Temple's inequality for a Coulomb-plus-quadratic potential in five dimensions

(a) A particle in five dimensions has H = −∇² + V with V = r²/20 + 4/r (ħ²/2m = 1). E₀ is its lowest energy. Enclose E₀ from the mean and variance of H in simple states, with a proved bound on the next level.
(b) As in (a), with V = r²/5 + 4/r.
(c) As in (a), with V = 2r² + 4/r.

Bounds are rounded outwards (lower ones down, upper ones up), and energy variances are rounded up. Gaps and percentages come from the rounded numbers as printed.

(a) The ground state has no node, so work among radial states. Here ∇²ψ = ψ″ + 4ψ′/r, with weight r⁴.

Let E₁ be the next level in this sector. The harmonic potential V₀ = r²/36 has levels eₙ = (1/6)(4n + 5). Since
  r(V − V₀ − 4/3) = r³/45 − 4r/3 + 4 = (r − 9/2)²(r/45 + 71/360) + (1/360)(r − 3/2)² ≥ 0
min–max gives E₁ ≥ 3/2 + 4/3 = 17/6.

If E₁ ≥ ρ, then (H − E₀)(H − ρ) ≥ 0, so a state of mean energy η < ρ and variance σ² gives Temple's bounds η − σ²/(ρ − η) ≤ E₀ ≤ η. Take ρ = 17/6.

For ψ = φ = r⁴ e^(−3r/2), (H + 9/4)ψ = (r²/20 + 22/r − 28/r²)φ. Averaging over the normalized φ², ⟨rⁿ⁺¹⟩/⟨rⁿ⟩ = (n + 13)/3, so ⟨1/r⁴⟩ = 3/440, ⟨1/r³⟩ = 9/440, ⟨1/r²⟩ = 3/44, ⟨1/r⟩ = 1/4, ⟨r⟩ = 13/3, ⟨r²⟩ = 182/9 and ⟨r⁴⟩ = 14560/27. Then
  (ψ, (H + 9/4)ψ) = ⟨r²/20 + 22/r − 28/r²⟩ = 91/90 + 11/2 − 21/11 = 2278/495
  ‖(H + 9/4)ψ‖² = ⟨r⁴/400 + 11r/5 − 14/5 + 484/r² − 1232/r³ + 784/r⁴⟩ = 182/135 + 143/15 − 14/5 + 33 − 126/5 + 294/55 = 31522/1485
so η = −9/4 + 2278/495 = 4657/1980 and σ² = 31522/1485 − (2278/495)² < 0.0484. Thus E₀ ≥ 4657/1980 − 0.0484/(17/6 − 4657/1980) > 2.251.

So 2.251 ≤ E₀ ≤ 2.353, a gap of 18% of the zero-point energy (0.576). Numerically (uncertified) E₀ ≈ 2.3301. On the same scale the lower bound misses it by 14%, and the upper by 4.0%. Weinstein's η − σ, which is first order in σ, gives only E₀ ≥ 2.132 for this state.

(b) The harmonic potential V₀ = 4r²/25 has levels eₙ = (2/5)(4n + 5). Since
  r(V − V₀ − 8/5) = r³/25 − 8r/5 + 4 = (r − 4)²(r/25 + 4/25) + (4/25)(r − 3)² ≥ 0
min–max gives E₁ ≥ 18/5 + 8/5 = 26/5.

Take ρ = 26/5.

For ψ = φ = r³ e^(−2r), (H + 4)ψ = (r²/5 + 24/r − 18/r²)φ. Averaging over the normalized φ², ⟨rⁿ⁺¹⟩/⟨rⁿ⟩ = (n + 11)/4, so ⟨1/r⁴⟩ = 16/315, ⟨1/r³⟩ = 4/45, ⟨1/r²⟩ = 8/45, ⟨1/r⟩ = 2/5, ⟨r⟩ = 11/4, ⟨r²⟩ = 33/4 and ⟨r⁴⟩ = 3003/32. Then
  (ψ, (H + 4)ψ) = ⟨r²/5 + 24/r − 18/r²⟩ = 33/20 + 48/5 − 16/5 = 161/20
  ‖(H + 4)ψ‖² = ⟨r⁴/25 + 48r/5 − 36/5 + 576/r² − 864/r³ + 324/r⁴⟩ = 3003/800 + 132/5 − 36/5 + 512/5 − 384/5 + 576/35 = 364061/5600
so η = −4 + 161/20 = 81/20 and σ² = 364061/5600 − (161/20)² = 1167/5600. Thus E₀ ≥ 81/20 − (1167/5600)/(26/5 − 81/20) = 4983/1288 > 3.868.

So 3.868 ≤ E₀ ≤ 4.050, a gap of 15% of the zero-point energy (1.23). Numerically (uncertified) E₀ ≈ 4.0199. On the same scale the lower bound misses it by 12%, and the upper by 2.4%. Weinstein's η − σ, which is first order in σ, gives only E₀ ≥ 3.593 for this state.

(c) The harmonic potential V₀ = 16r²/9 has levels eₙ = (4/3)(4n + 5). Since
  r(V − V₀ − 23/8) = 2r³/9 − 23r/8 + 4 = (2/9)r(r − 9/4)² + (r − 2)² ≥ 0
min–max gives E₁ ≥ 12 + 23/8 = 119/8.

Take ρ = 119/8.

For ψ = φ = r² e^(−3r), (H + 9)ψ = (2r² + 28/r − 10/r²)φ. Averaging over the normalized φ², ⟨rⁿ⁺¹⟩/⟨rⁿ⟩ = (n + 9)/6, so ⟨1/r⁴⟩ = 27/35, ⟨1/r³⟩ = 9/14, ⟨1/r²⟩ = 9/14, ⟨1/r⟩ = 3/4, ⟨r⟩ = 3/2, ⟨r²⟩ = 5/2 and ⟨r⁴⟩ = 55/6. Then
  (ψ, (H + 9)ψ) = ⟨2r² + 28/r − 10/r²⟩ = 5 + 21 − 45/7 = 137/7
  ‖(H + 9)ψ‖² = ⟨4r⁴ + 112r − 40 + 784/r² − 560/r³ + 100/r⁴⟩ = 110/3 + 168 − 40 + 504 − 360 + 540/7 = 8102/21
so η = −9 + 137/7 = 74/7 and σ² = 8102/21 − (137/7)² = 407/147. Thus E₀ ≥ 74/7 − (407/147)/(119/8 − 74/7) = 7178/723 > 9.92.

So 9.92 ≤ E₀ ≤ 10.58, a gap of 15% of the zero-point energy (4.40). Numerically (uncertified) E₀ ≈ 10.399. On the same scale the lower bound misses it by 11%, and the upper by 4.1%. Weinstein's η − σ, which is first order in σ, gives only E₀ ≥ 8.90 for this state.